Weighted clusters for the spin-1 bilinear-biquadratic model on the bilayer anisotropic triangular lattice, J = (1, 0.8, 0.4), b = −0.5

Spins 1 sit on the infinite bilayer anisotropic triangular lattice. Its 2D cell has two sites (A1, A2), and A1(0,1) is A1 shifted by (0,1) cells. Each cell's seven bonds form three symmetry classes:
class 1, J₁ = 1: A1–A1(0,1), A1–A1(1,−1), A2–A2(0,1), A2–A2(1,−1) (in a layer, making separate nets)
class 2, J₂ = 0.8: A1–A1(1,0), A2–A2(1,0) (in a layer, making chains)
class 3, J₃ = 0.4: A1–A2 (rungs, making dimers)
H = Σ J [Sᵢ·Sⱼ + b (Sᵢ·Sⱼ)²] counts each bond once, with b = −0.5 and ħ = 1. Bound the ground-state energy per site, e.

Bounds are rounded outwards (lower ones down, upper ones up). Gaps and percentages come from the printed numbers.

Let c₁, c₂, c₃ be the means of ⟨S·S⟩ over each class and q₁, q₂, q₃ those of ⟨(S·S)²⟩ over each class. Then e = 2c₁ + 0.8 c₂ + 0.2 c₃ − q₁ − 0.4 q₂ − 0.1 q₃. One bond has S·S = −2, −1, 1 at total spin 0, 1, 2, with levels −4, −1.5, 0.5 in class 1; −3.2, −1.2, 0.4 in class 2; −1.6, −0.6, 0.2 in class 3. Term by term, e ≥ −2 × 4 − 3.2 − (1/2) × 1.6 = −12.0000.

Any state bounds e from above. These repeat a unit along the given cell vectors, perhaps with commuting or disjoint gates on top, so that interval arithmetic can evaluate them on the infinite lattice.
optimized unit | repeated by | e ≤
ten unentangled spins | (2,1) (1,−2) | −4.0591
two 10-site clusters | (4,−2) (1,2) | −4.3986
two 10-site clusters joined by six 3-site gates | (4,−2) (1,2) | −4.5239

For Anderson's cluster bound, spread one cell's total couplings, 4 for c₁, 1.6 for c₂, 0.4 for c₃, −2 for q₁, −0.8 for q₂ and −0.2 for q₃, over the matching terms in a cluster, to make an operator W. Averaged over its symmetry copies, ⟨W⟩ = 2e in the ground state, so e ≥ λ/2 for its lowest eigenvalue λ. The weights can be tuned, and other terms added with weights that cancel over equivalent places, since neither changes that average. These are five of 27 clusters tried with tuned weights, each the best trade-off of bound and simplicity in its size range, except IV, picked as a weaker contrast:
I, a triangle with two of its twelve neighbours: A1, A1(1,0), A1(0,1), A1(1,−1), A2(0,1)
II, A1 with five of its seven neighbours: A1, A2, A1(0,1), A1(0,−1), A1(1,−1), A1(−1,1)
III, A1 with its seven neighbours: A1, A2, A1(1,0), A1(−1,0), A1(0,1), A1(0,−1), A1(1,−1), A1(−1,1)
IV, a square with four of its 16 neighbours: A1, A2, A2(1,0), A1(1,0), A1(0,1), A2(0,1), A1(1,−1), A2(1,−1)
V, A1 with its seven neighbours and two further sites: A1, A2, A1(1,0), A1(−1,0), A1(0,1), A1(0,−1), A1(1,−1), A1(−1,1), A1(1,−2), A1(−1,2)

The table has certified lower bounds on e, with the number of free weights in brackets. The gap is from a row's best bound to the best trial state's energy, relative to 2.5239, that state's depth below the infinite-temperature energy −2.
cluster | sites | bonds by class | equal weights | tuned weights | added pair terms | added four-site terms | gap | seconds
I | 5 | 4+1+1 | −5.9472 | −5.9102 (2) | none free | none free | 55% | 0.2
II | 6 | 4+2+1 | −5.6720 | none free | none free | none free | 45% | 0.1
III | 8 | 8+4+1 | −5.7121 | −4.9410 (4) | none free | none free | 17% | 0.7
IV | 8 | 8+2+4 | −5.8913 | −5.8910 (2) | none free | none free | 54% | 0.7
V | 10 | 12+4+1 | −5.3931 | −4.9193 (6) | −4.9057 (10) | not run | 15% | 11
On V, tuned weights close 55% of the gap from −5.3931 and added pair terms 1.6%. The 6 sites of II beat the 8 of IV by 0.219.

Number the sites of III from 1 to 8. Each row's terms share its weight evenly.
for | terms | equal weight | mean in a ground state of that W | tuned weight
c₁ | 1–5, 1–6, 1–7, 1–8 | 2 | −0.109 | 3.18
c₁ | 3–5, 3–7, 4–6, 4–8 | 2 | −1.366 | 0.82
c₂ | 1–3, 1–4 | 0.8 | 0.040 | 0.42
c₂ | 5–8, 6–7 | 0.8 | −1.210 | 1.18
c₃ | 1–2 | 0.4 | −1.642 | 0.4
q₁ | 1–5, 1–6, 1–7, 1–8 | −1 | 1.718 | −2.17
q₁ | 3–5, 3–7, 4–6, 4–8 | −1 | 2.786 | 0.17
q₂ | 1–3, 1–4 | −0.4 | 1.551 | −0.9
q₂ | 5–8, 6–7 | −0.4 | 2.571 | 0.1
q₃ | 1–2 | −0.2 | 3.638 | −0.2
Equal weights let c₁ be −1.366 on 3–5 but −0.109 on the equivalent 1–5. Tuning gives these two terms the weights 0.21 and 0.80, and both means become −0.873 in a mixture of the tuned W's lowest states. For total Sᶻ = 0, 1, 2, 3, 4, W's lowest levels are −9.8827, −9.8827, −9.8827, −9.8812, −9.8808, and no other sector goes below the least of them. With these rounded weights, interval Cholesky factorization proves W ≥ −9.8828, so e ≥ −4.9414. The table's −4.9410 comes from a separate certificate, with the weights tuned to seven decimals.

The best lower bound is the table's entry for V with added pair terms, whose certificate isn't printed. So −4.9057 ≤ e ≤ −4.5239, which is 0.4648 to 0.8466 below the unentangled state's −4.0591.
uncertified mean | optimum of cluster V | best trial state | difference × coefficient in e
c₁ | −0.8918 | −1.0893 | −0.3950
c₂ | 0.1401 | 0.8029 | 0.5302
c₃ | −0.8692 | −0.7204 | 0.0298
q₁ | 2.2576 | 2.2432 | 0.0144
q₂ | 1.4969 | 1.0580 | 0.1756
q₃ | 2.0391 | 1.7721 | 0.0267
The last column adds up to 0.3817, which differs from cluster V's gap of 0.3818 owing to rounding.

Retuning cluster III, without added terms, at other values of b gives these bounds, beside some of its uncertified means:
b | e ≥ | q₁ | q₂ | q₃
−1.1 | −8.7957 | 2.35 | 1.89 | 1.88
−0.9 | −7.4852 | 2.34 | 1.80 | 1.89
−0.7 | −6.1966 | 2.32 | 1.69 | 1.91
−0.3 | −3.7386 | 2.15 | 1.39 | 2.01
−0.1 | −2.6287 | 1.88 | 1.33 | 2.05
0.3 | −0.7126 | 1.48 | 1.31 | 1.85
Used as a trial state at another b, the original ground state has energy e + (2q₁ + 0.8 q₂ + 0.2 q₃)(b + 0.5), which can't be below that row's bound. Since e ≤ −4.5239, b = 0.3 gives 2q₁ + 0.8 q₂ + 0.2 q₃ ≥ (−0.7126 + 4.5239)/0.8 ≥ 4.764 and b = −1.1 gives 2q₁ + 0.8 q₂ + 0.2 q₃ ≤ (−8.7957 + 4.5239)/(−0.6) ≤ 7.120.